Raising a 2-RDM bound without knowing the answer: 10 electrons in 8 orbitals of MnCH₂⁻

MnCH₂⁻. Bond lengths in Å: C–H3, C–H4 1.09. We keep 10 electrons in 8 delocalized ROHF/def2-SVP orbitals of the triplet, named by their main parts, and freeze the other 24. Filled in the mean field: 1 = σ(C–H3) + σ(C–H4) + sp(C), 2 = σ(C–H3) − σ(C–H4), 3 = σ(C–H3) + σ(C–H4) − sp(C), 4 = s(Mn). Half filled: 5 = p(C), 6 = d(Mn). Empty: 7 = σ*(C–H4) + σ*(C–H3), 8 = σ*(C–H4) − σ*(C–H3).

H = Σ h_pq E_pq + ½ Σ (pq|rs)(E_pq E_rs − δ_qr E_ps), where E_pq = a_p†a_q + b_p†b_q, and a and b annihilate up and down electrons. Our bounds are for this finite model, defined by these rounded integrals, with h_pq = h_qp, (pq|rs) = (qp|rs) = (rs|pq) and all others zero. Repulsion integrals under 10 were replaced by their mean field. All energies are in millihartree.
h11 = −3952, h22 = −3547, h33 = −3629, h44 = −1801, h55 = −3356, h66 = −2858, h77 = −2838, h88 = −2952, h13 = 114, h14 = 133, h17 = −367, h26 = 7, h28 = 482, h34 = −164, h36 = −4, h37 = −278, h46 = −5, h47 = 48, h56 = −5, h67 = 2, h68 = 22
(11|11) = 529, (11|22) = 504, (11|33) = 470, (11|44) = 173, (11|55) = 470, (11|66) = 253, (11|77) = 514, (11|88) = 514, (22|22) = 513, (22|33) = 428, (22|44) = 166, (22|55) = 424, (22|66) = 231, (22|77) = 501, (22|88) = 512, (33|33) = 512, (33|44) = 200, (33|55) = 443, (33|66) = 344, (33|77) = 428, (33|88) = 467, (44|44) = 226, (44|55) = 185, (44|66) = 293, (44|77) = 159, (44|88) = 172, (55|55) = 486, (55|66) = 280, (55|77) = 437, (55|88) = 450, (66|66) = 851, (66|77) = 214, (66|88) = 250, (77|77) = 561, (77|88) = 510, (88|88) = 555
(12|12) = 139, (13|13) = 91, (15|15) = 75, (17|17) = 80, (18|18) = 52, (23|23) = 33, (25|25) = 19, (27|27) = 69, (28|28) = 109, (35|35) = 26, (37|37) = 39, (38|38) = 46, (57|57) = 31, (58|58) = 14, (78|78) = 99
(11|13) = 26, (11|14) = −23, (11|17) = 72, (11|26) = −10, (11|28) = −62, (11|34) = 26, (11|37) = 46, (11|47) = −12, (22|13) = 39, (22|14) = −19, (22|17) = 33, (22|26) = −13, (22|28) = −32, (22|34) = 21, (22|37) = 18, (22|47) = −12, (22|68) = −11, (33|13) = −50, (33|14) = −25, (33|17) = 56, (33|28) = −82, (33|34) = 34, (33|37) = 53, (44|13) = −26, (44|28) = −19, (55|13) = −18, (55|14) = −22, (55|17) = 83, (55|28) = −86, (55|34) = 24, (55|37) = 47, (66|13) = −71, (66|26) = 25, (66|28) = −42, (66|34) = 11, (66|37) = 23, (66|56) = 10, (66|68) = 40, (77|13) = 72, (77|14) = −18, (77|17) = 67, (77|26) = −15, (77|28) = −16, (77|34) = 21, (77|37) = 40, (77|47) = −14, (77|68) = −11, (88|14) = −24, (88|17) = 46, (88|26) = −10, (88|28) = −66, (88|34) = 28, (88|37) = 27, (88|47) = −12, (88|68) = −10
(12|23) = 37, (12|27) = −55, (12|36) = −10, (12|38) = 62, (12|78) = −100, (13|26) = −10, (13|28) = 53, (14|28) = 11, (15|35) = −18, (15|57) = 39, (17|28) = −63, (17|37) = 50, (18|23) = 26, (18|27) = −39, (18|78) = −19, (23|27) = −27, (23|78) = −42, (25|58) = −12, (27|38) = −37, (27|78) = 61, (28|34) = −10, (28|37) = −45, (38|78) = −46

We want a good lower bound on the energy E of the lowest triplet, and will compare with a trial state only at the end. The variational 2-RDM (two-electron reduced density matrix) lower bound, or bootstrap, is a semidefinite program. Its unknowns are the one- and two-body moments (expectation values), and it minimizes ⟨H⟩ under conditions that the true state meets. The moments that it finds, the minimizer, need not be those of any state. They can be taken real, and averaged over spin rotations. For an open shell, averaging over rotations makes the program smaller but the bound weaker. We start with the sum rules ⟨N⟩ = 10, ⟨E_pq N⟩ = 10⟨E_pq⟩ and ⟨S²⟩ = 2, and with ⟨O†O⟩ ≥ 0 for every O that removes two electrons (the P condition), adds two (Q) or moves one (G). At each step we try further conditions, going on to larger ones, up to a limit, if none gains much. We shortlist them by their results, and from that list keep the cheapest that gains at least two thirds as much as the best.

For orbital 1, say, α1 = a1†a1, β1 = b1†b1, α1′ = 1 − α1, n1 = E11, m1 = 2 − n1, q1 = n1 − 1, S1 is its spin, and s1 projects on single occupation. Numbers are computed in floating point unless they are called proved. Proved bounds are rounded outwards. Unproved energies and gains can be off by 1 in their last digit, as we round them so that they add up. Working uses the printed numbers, an expectation value given without working uses the unrounded moments, and a 0 may be a small number rounded.

Step 1. P, Q and G give −17648.712. We show a few of the moments, rounded, in units of 10⁻⁴.
moment | meaning | minimizer
m2 | holes in orbital 2 | 224
n7 | electrons in orbital 7 | 222
n8 | electrons in orbital 8 | 222
m2n8 | holes in orbital 2 times electrons in orbital 8 | 299
m1n7 | holes in orbital 1 times electrons in orbital 7 | 266
m2n7 | holes in orbital 2 times electrons in orbital 7 | 214
S5·S6 | spin correlation of p(C) and d(Mn) | 2468
S6·S8 | spin correlation of d(Mn) and orbital 8 | −82
S2·S5 | spin correlation of orbital 2 and p(C) | 46
E82² | a pair from orbital 2 to orbital 8 | −1402
E72² | a pair from orbital 2 to orbital 7 | −1052
E71E82 | electrons from orbital 1 to orbital 7 and from orbital 2 to orbital 8 | 1051

Erdahl's T1 condition is ⟨O†O + OO†⟩ ≥ 0 for any sum O of products of three annihilators. The three-body terms cancel. T2 is like T1, but for products of a creator followed by two annihilators. The negative eigenvalues of the whole T1 matrix, over spin orbitals, add up to −1351 in those units, with most weight on products of the orbitals 127 (8%), 258 (7%), 257 (6%) and 158 (6%). Those of T2 add up to −6224, led by 1†17 (3%), 7†57 (3%), 1†15 (3%) and 8†68 (3%).

To find the numbered tests, we scan thousands of simple inequalities at the minimizer, and pick a few that it breaks, favouring short ones with a large estimated gain.

(1) The spin of p(C) can couple to orbital 8 only while that holds one electron, and S5·S8 is −¾ in a singlet and ¼ in a triplet. So S5·S8 ≤ ¼ s8.
⟨¼ s8 − S5·S8⟩ = ¼(47) − 45 ≈ −33, which is impossible.

(2) An odd number of electrons in p(C) leaves a net spin. With Y = q5 and T = 2 S2 − S5 + 2 S8, Y + 2Tz is odd, so its square is at least 1, and averaging over rotations gives 3Y² + 4T² ≥ 3.
⟨Y²⟩ = ⟨1 − s5⟩ = 10000 − 9933 = 67
⟨T²⟩ = ⟨3 s2 + ¾ s5 + 3 s8 − 4 S2·S5 + 8 S2·S8 − 4 S5·S8⟩ = 3(63) + ¾(9933) + 3(47) − 4(46) + 8(−22) − 4(45) ≈ 7240
⟨3Y² + 4T² − 3⟩ = 3(67) + 4(7240) − 30000 = −839, which is impossible.

T2′ extends T2 by letting each of its two squares add its own single annihilators, on any of the same orbitals, to O. Three sets in braces give the orbitals for each of O's three factors. We can ask that a few orbitals have a positive reduced density matrix, with only the electron numbers and spins that the other orbitals can complete. Its higher moments are new unknowns, shared with any other condition on those orbitals.
A condition's cost is its number of Lagrange multipliers: one for an equation or inequality, and r(r + 1)/2 for each spin block with r rows, which makes 6304 for P, Q and G. Its least eigenvalue is that of its matrix at the current minimizer, in the moments' units, with a row for each distinct product of operators. Its gain is the rise in the bound when we add it and solve again. A density matrix has a row for each allowed state. Higher moments are chosen to make the least eigenvalue as large as possible, even where kept conditions share them.
To search for good orbitals for a type of condition, we estimate the gains of many choices, solve with up to three of the most promising, and list the best. Other candidates may just take the orbitals of a numbered test. In all we solve with 12 conditions, and list 10.
condition | cost | least eigenvalue | gain
(1) alone | 1 | – | 0.093
(1) for every choice of orbitals | 56 | – | 0.238
T1 on {5}{2,8}{1,3,7} | 99 | −62 | 1.168
density matrix of {2,5,8} | 104 | −5.7 | 0.337
density matrix of {1,5,7} | 104 | −4.3 | 0.935
(2) for every choice of orbitals | 168 | – | 0.139
density matrices of {1,5,7} and {2,5,8} | 208 | −5.7 | 1.227
T2 on {1,7,8}†{5}{1,7,8} | 216 | −65 | 2.003
density matrices of all pairs | 420 | −16 | 0.307
T2′ on {1,2,7,8}†{5}{1,7,8} | 673 | −68 | 2.395
We keep T2 on {1,7,8}†{5}{1,7,8}, and the bound rises to −17646.709.

Step 2. The unit is now 10⁻⁵. From here on we mostly pick moments that have changed a lot, or that a test below depends on.
moment | meaning | last minimizer | minimizer
m2n8 | holes in orbital 2 times electrons in orbital 8 | 2994 | 3346
S1·S5 | spin correlation of orbital 1 and p(C) | −359 | −150
S5·S8 | spin correlation of p(C) and orbital 8 | 447 | 6
S6·S8 | spin correlation of d(Mn) and orbital 8 | −819 | −1021
E82 | an electron from orbital 2 to orbital 8 | −108 | −236

The negative eigenvalues of T1 add up to −10720, led by 268 (9%), 167 (5%), 258 (5%) and 238 (5%). Those of T2 add up to −51304, led by 8†68 (4%), 6†28 (3%), 8†28 (2%) and 8†67 (2%).

(3) This tests the amplitude for moving two electrons from orbitals 1 and 7 to orbitals 2 and 8 with the T1 operators u = a2a3a8, v = a1a2a8 and w = a1a3a7, writing (u,v) for ⟨u†v + vu†⟩.
(u,u) = ⟨α2α3α8 + α2′α3′α8′⟩ = ⟨½ n8 + ¼ m2m3 − ¼ m2n8 − ¼ m3n8 + ⅓ S2·S3 + ⅓ S2·S8 + ⅓ S3·S8⟩ = ½(2214) + ¼(766) − ¼(3346) − ¼(1413) + ⅓(−177) + ⅓(−156) + ⅓(14) ≈ 2.4
(v,v) = ⟨α1α2α8 + α1′α2′α8′⟩ = ⟨½ n8 + ¼ m1m2 − ¼ m1n8 − ¼ m2n8 + ⅓ S1·S2 + ⅓ S1·S8 + ⅓ S2·S8⟩ = ½(2214) + ¼(977) − ¼(1278) − ¼(3346) + ⅓(−378) + ⅓(162) + ⅓(−156) ≈ 71
(w,w) = ⟨α1α3α7 + α1′α3′α7′⟩ = ⟨½ n7 + ¼ m1m3 − ¼ m1n7 − ¼ m3n7 + ⅓ S1·S3 + ⅓ S1·S7 + ⅓ S3·S7⟩ = ½(2183) + ¼(800) − ¼(2118) − ¼(1260) + ⅓(−111) + ⅓(−41) + ⅓(−70) = 373
(u,v) = ⟨a3†a1α2′ − a3†a1α8⟩ = ⟨⅙ E31m2 − ⅙ E31n8 + ⅙ E32E21 + ⅙ E81E38⟩ = ⅙(−395) − ⅙(−98) + ⅙(394) + ⅙(−123) ≈ −4.3
(u,w) = ⟨a2†a8†a7a1⟩ = ⟨⅙ E21E87 − ⅙ E81E27⟩ = ⅙(697) − ⅙(−91) ≈ 131
(v,w) = ⟨a2†a8†a7a3⟩ = ⟨⅙ E23E87 − ⅙ E83E27⟩ = ⅙(677) − ⅙(−297) ≈ 162
For O = 3u + 2v − 2w, (O,O) = 9(2.4) + 4(71) + 4(373) + 12(−4.3) − 12(131) − 8(162) = −1122, which is impossible.

(4) W = 2 S7·S8 + S6·S8 vanishes unless orbital 8 has an unpaired electron. If only orbital 7 has one too, W ≥ −3/2, and if only 6 has, W ≥ −¾. If both have, W is ¾ in the quartet and −¾ ± ½√3 in the doublets. So, rounding down, W ≥ −(13/8) s8.
⟨(13/8) s8 + 2 S7·S8 + S6·S8⟩ = (13/8)(545) + 2(−371) + (−1021) ≈ −877, which is impossible.

We solve with 14 conditions, and list 10.
condition | cost | least eigenvalue | gain
(3) with any coefficients | 6 | −70 | 0.059
density matrix of {6,7,8} | 104 | −31 | 0.101
density matrix of {1,3,7} | 104 | −15 | 0.239
T1 on {1,2}{1,3}{7,8} | 126 | −105 | 0.214
T2′ on {2,8}†{2,5}{5,8} | 231 | −439 | 0.186
(4) for every choice of orbitals | 336 | – | 0.040
T2 on {7,8}†{7,8}{1,2,3} | 378 | −209 | 0.805
density matrices of {1,3,7}, {1,7,8}, {2,5,8} and {2,7,8} | 416 | −43 | 1.056
T2′ on {1,2,7,8}†{5}{1,7,8} | 673 | −255 | 0.392
T1 on {1,2,3}{1,2,7,8}{1,3,7,8} | 796 | −282 | 2.150
The last addition has cut the gain of T2′ on {1,2,7,8}†{5}{1,7,8} from 2.395 to 0.392. We keep T1 on {1,2,3}{1,2,7,8}{1,3,7,8}, and the bound rises to −17644.559.

Step 3. The unit is now 10⁻⁴.
moment | meaning | last minimizer | minimizer
s5 | p(C) singly occupied | 9956 | 9901
q5n7 | excess electrons in p(C) times electrons in orbital 7 | 27 | −21
S2·S5 | spin correlation of orbital 2 and p(C) | 28 | 35
S6·S8 | spin correlation of d(Mn) and orbital 8 | −102 | −41
E71² | a pair from orbital 1 to orbital 7 | −739 | −783

The negative eigenvalues of T1 add up to −708, led by 258 (9%), 257 (7%), 267 (5%) and 278 (5%). Those of T2 add up to −3108, led by 2†25 (3%), 8†78 (2%), 7†28 (2%) and 6†28 (2%).

(5) This tests the amplitude for moving two electrons from orbitals 1 and 7 to orbitals 2 and 8 with the T1 operators u = b2a5a8, v = b1a5a7, w = b3a5a7 and x = a3b5a7.
(u,u) = ⟨β2α5α8 + β2′α5′α8′⟩ = ⟨¼ m2 + ¼ n8 − ¼ m2q5 − ¼ m2n8 + ¼ q5n8 − ⅓ S2·S5 − ⅓ S2·S8 + ⅓ S5·S8⟩ = 19
(v,v) = ⟨β1α5α7 + β1′α5′α7′⟩ = ⟨¼ m1 + ¼ n7 − ¼ m1q5 − ¼ m1n7 + ¼ q5n7 − ⅓ S1·S5 − ⅓ S1·S7 + ⅓ S5·S7⟩ = 28
(w,w) = ⟨β3α5α7 + β3′α5′α7′⟩ = ⟨¼ m3 + ¼ n7 − ¼ m3q5 − ¼ m3n7 + ¼ q5n7 − ⅓ S3·S5 − ⅓ S3·S7 + ⅓ S5·S7⟩ = 28
(x,x) = ⟨α3β5α7 + α3′β5′α7′⟩ = ⟨¼ m3 + ¼ n7 − ¼ m3q5 − ¼ m3n7 + ¼ q5n7 − ⅓ S3·S5 + ⅓ S3·S7 − ⅓ S5·S7⟩ = 43
(u,v) = ⟨a8†b2†b1a7⟩ = ⟨⅓ E21E87 + ⅙ E81E27⟩ = 24
(u,w) = ⟨a8†b2†b3a7⟩ = ⟨⅓ E23E87 + ⅙ E83E27⟩ = 20
(u,x) = 0
(v,w) = ⟨−b3†b1 + b3†b1α5 + b3†b1α7⟩ = ⟨−⅙ E31 + ⅓ E31q5 + ⅓ E31n7 + ⅙ E51E35 + ⅙ E71E37⟩ = −14
(v,x) = ⟨−a3†b5†b1a5⟩ = ⟨−⅙ E31 − ⅙ E31q5 − ⅓ E51E35⟩ = 9
(w,x) = ⟨−a3†b5†b3a5⟩ = ⟨⅔ S3·S5⟩ = 13
For O = 5u − 4v − 4w + x, (O,O) = 25(19) + 16(28) + 16(28) + 43 − 40(24) − 40(20) + 10(0) + 32(−14) − 8(9) − 8(13) = −970, which is impossible.

(6) The spin of p(C) can couple to orbital 2 only while that holds one electron. So S2·S5 ≤ ¼ s2.
⟨¼ s2 − S2·S5⟩ = ¼(71) − 35 = −17.25, which is impossible.

Braces limit O to some orbitals. Doublet or quartet limits O to that spin.
We solve with 26 conditions, and list 12. From a long list like this one we also drop some at random, but never the best of all.
condition | cost | least eigenvalue | gain
(6) alone | 1 | – | 0.037
(6) for every choice of orbitals | 56 | – | 0.047
T1 on {5}{7,8}{1,2,3} | 99 | −31 | 0.254
density matrices of {2,3,5}, {2,5,8} and {6,7,8} | 312 | −3.9 | 0.223
density matrices of {1,3,7}, {1,7,8}, {2,5,8} and {2,7,8} | 416 | −3.9 | 0.294
density matrix of {2,3,5,8} | 879 | −1.1 | 0.176
T2 on {1,2,3,8}†{2,5}{1,3,5,8} | 2236 | −48 | 0.185
T1 on {2,5,7,8}{2,5,7,8}{1,3,5,6,7,8} | 2599 | −45 | 0.650
T1 on {1,2,3,5,7,8} | 2695 | −45 | 0.731
T1 on {2,5,6}{1,3,7,8}{1,2,6,7,8} | 3468 | −47 | 0.736
quartet T2 on {1,2,3,4,6,7,8}†{1,3,6,7,8}{2,3,6,7,8} | 5565 | −17 | 0.288
T1 on {1,2,3,5,6,7,8} | 6958 | −48 | 1.071
We keep T1 on {1,2,3,5,7,8}, and the bound rises to −17643.828.

Step 4.
moment | meaning | last minimizer | minimizer
s5 | p(C) singly occupied | 9901 | 9982
q5n8 | excess electrons in p(C) times electrons in orbital 8 | −21 | −1
q5q6 | excess electrons in p(C) times excess electrons in d(Mn) | 13 | 8
S2·S5 | spin correlation of orbital 2 and p(C) | 35 | −10
E72E83 | electrons from orbital 2 to orbital 7 and from orbital 3 to orbital 8 | 503 | 542

The negative eigenvalues of T1 add up to −456, led by 267 (8%), 167 (6%), 268 (6%) and 367 (5%). Those of T2 add up to −2333, led by 8†68 (2%), 8†67 (2%), 7†67 (2%) and 7†28 (2%).

(7) This tests the amplitude for moving an electron from d(Mn) to orbital 8 with the T2 operators u = b6†a5b5, v = b2†a5b5 and w = b8†a5b5.
(u,u) = ⟨α5β5β6′ + α5′β5′β6⟩ = ⟨½ − ½ s5 − ½ q5q6⟩ = 5000 − ½(9982) − ½(8) = 5
(v,v) = ⟨β2′α5β5 + β2α5′β5′⟩ = ⟨½ − ½ q5 − ½ s5 + ½ m2q5⟩ = 5000 − ½(15) − ½(9982) + ½(12) = 7.5
(w,w) = ⟨α5β5β8′ + α5′β5′β8⟩ = ⟨½ + ½ q5 − ½ s5 − ½ q5n8⟩ = 5000 + ½(15) − ½(9982) − ½(−1) = 17
(u,v) = ⟨b6†b2 − b6†b2α5 − b6†b2β5⟩ = ⟨−½ E62q5⟩ = −½(−18) = 9
(u,w) = ⟨b8†b6 − b8†b6α5 − b8†b6β5⟩ = ⟨−½ E86q5⟩ = −½(−32) = 16
(v,w) = ⟨b8†b2 − b8†b2α5 − b8†b2β5⟩ = ⟨−½ E82q5⟩ = −½(0) = 0
For O = 2u − v − w, (O,O) = 4(5) + 7.5 + 17 − 4(9) − 4(16) + 2(0) = −55.5, which is impossible.

(8) This tests the amplitude for moving an electron from d(Mn) to orbital 8 with the T1 operators u = a5b5a6, v = a5b5a8 and w = a2a5b5.
(u,u) = ⟨α5β5α6 + α5′β5′α6′⟩ = ⟨½ − ½ s5 + ½ q5q6⟩ = 5000 − ½(9982) + ½(8) = 13
(v,v) = ⟨α5β5α8 + α5′β5′α8′⟩ = ⟨½ − ½ q5 − ½ s5 + ½ q5n8⟩ = 5000 − ½(15) − ½(9982) + ½(−1) = 1
(w,w) = ⟨α2α5β5 + α2′α5′β5′⟩ = ⟨½ + ½ q5 − ½ s5 − ½ m2q5⟩ = 5000 + ½(15) − ½(9982) − ½(12) = 10.5
(u,v) = ⟨−a8†a6 + a8†a6α5 + a8†a6β5⟩ = ⟨½ E86q5⟩ = ½(−32) = −16
(u,w) = ⟨−a6†a2 + a6†a2α5 + a6†a2β5⟩ = ⟨½ E62q5⟩ = ½(−18) = −9
(v,w) = ⟨−a8†a2 + a8†a2α5 + a8†a2β5⟩ = ⟨½ E82q5⟩ = ½(0) = 0
For O = 2u + 2v + w, (O,O) = 4(13) + 4(1) + 10.5 + 8(−16) + 4(−9) + 4(0) = −97.5, which is impossible.

condition | cost | least eigenvalue | gain
T1 on {5}{5}{2,6,8} | 6 | −12 | 0.016
T2 on {2,6,8}†{5}{5} | 6 | −9.9 | 0.012
density matrices of {1,2,7,8} and {1,3,7,8} | 1758 | −0.28 | 0.786
T2 on {2,5,6,8} | 2380 | −22 | 0.032
T1 on {1,2,3,5,6,7,8} | 6958 | −31 | 0.340
T2 on {1,2,3,7,8} | 9150 | −12 | 0.726
T1 on {2,5,6,8}{3,5,6,7,8}{1,2,3,4,6,7,8} | 9691 | −29 | 0.285
We keep the density matrices of {1,2,7,8} and {1,3,7,8}, and the bound rises to −17643.042.

Step 5.
moment | meaning | last minimizer | minimizer
n7n8 | electrons in orbital 7 times electrons in orbital 8 | 131 | 90
S1·S6 | spin correlation of orbital 1 and d(Mn) | 8 | 12
S6·S7 | spin correlation of d(Mn) and orbital 7 | 29 | 37
S6·S8 | spin correlation of d(Mn) and orbital 8 | −47 | −58
E71E73 | electrons from orbital 1 to orbital 7 and from orbital 3 to orbital 7 | −601 | −624

The negative eigenvalues of T1 add up to −359, led by 267 (10%), 268 (9%), 167 (8%) and 367 (6%). Those of T2 add up to −1628, led by 8†68 (4%), 7†67 (3%), 6†28 (3%) and 5†56 (2%).

(9) While d(Mn) holds one electron, the other orbitals have spin ½ or 3/2, to make 1 in all. Then S6·S = ½(S² + S6² − (S − S6)²) is 1 or −½. So S6·S ≤ s6.
⟨S6·S⟩ = ⟨¾ s6 + S1·S6 + S2·S6 + S3·S6 + S4·S6 + S5·S6 + S6·S7 + S6·S8⟩ = ¾(9982) + 12 + 22 + 13 + (−1) + 2489 + 37 + (−58) = 10000.5
⟨s6 − S6·S⟩ = 9982 − 10000.5 = −18.5, which is impossible.

(10) W = S7·S8 − 3 S6·S7 vanishes unless orbital 7 has an unpaired electron. If only orbital 8 has one too, W ≥ −¾, and if only 6 has, W ≥ −¾. If both have, W is −½ in the quartet and ½ ± ½√13 in the doublets. So, rounding down, W ≥ −(11/8) s7.
⟨(11/8) s7 + S7·S8 − 3 S6·S7⟩ = (11/8)(88) + (−47) − 3(37) = −37, which is impossible.

A triangle inequality says that the probabilities of an occupation pattern on three spin orbitals and of its opposite have a nonnegative sum.
We solve with 13 conditions, and list 11.
condition | cost | least eigenvalue | gain
(9) alone | 1 | – | 0.037
(9) for every choice of orbitals | 8 | – | 0.038
density matrix of {6,7,8} | 104 | −2.0 | 0.059
(10) for every choice of orbitals | 336 | – | 0.004
density matrices of {1,6,7}, {5,6,7}, {5,6,8} and {6,7,8} | 416 | −2.6 | 0.067
density matrix of {1,2,3,6} | 879 | −0.86 | 0.081
all triangle inequalities | 1120 | −2.1 | 0.000
T1 on {1,2,3,6}{3,6,7,8}{1,2,6,7,8} | 2421 | −32 | 0.194
T2 on {1,2,3,7,8} | 9150 | −5.5 | 0.141
all of T1 | 15792 | −34 | 0.339
quartet T2 | 25200 | −18 | 0.258
We keep all of T1, and the bound rises to −17642.703.

We stop here, as the conditions' gains have become small next to their total so far.

How much is still missing? The bound has risen by 6.009, while the sum of T2's negative eigenvalues, in units of 10⁻⁴, has gone from −6224 to −344. But that sum can't see what T2 itself misses, so a small one doesn't mean a small gap. To know, we need an upper bound.
A configuration lists the number of electrons in each orbital. The upper bound comes from a trial state, here the lowest triplet eigenvector, at −17641.684. Its main configurations, with their weights rounded down, are 22221100 97.8%, 20221102 0.40%, 11221111 0.37%, 21121111 0.30%, 12221110 0.23%, 12121120 0.18%. So the gap was 7.028 and is now 1.019, with 86% of it closed.

These five additions cost 21257. Leaving out each addition in turn would lose 0.235, 0.000, 0.000, 0.650 and 0.339. So T1 on {1,2,3,5,7,8}, for one, could now be dropped. For comparison, P, Q and G would leave 2.315 with all of T1 at a cost of 15792, or 0.053 with all of T2′ at a cost of 164856.

For the member of the multiplet with Sz = S, which S₊ annihilates, instead of the average over rotations, P, Q and G alone would cost 18200 and leave an energy gap of 2.207.

For the conditions that we kept, the Lagrange multipliers write H as a constant plus terms with nonnegative expectation values (a sum-of-squares certificate, too long to print). Rounding them and the trial state, checking in exact arithmetic and rounding the result outwards proves −17642.704 ≤ E ≤ −17641.683.
Evaluating the certificate in the trial state shows where the remaining gap is, rounded so as to add up: 0.019 in P, 0.117 in Q, 0.278 in G, 0.197 in T2 on {1,7,8}†{5}{1,7,8}, 0.061 in the density matrices of {1,2,7,8} and {1,3,7,8} and 0.347 in all of T1. The other conditions have under 0.001 each.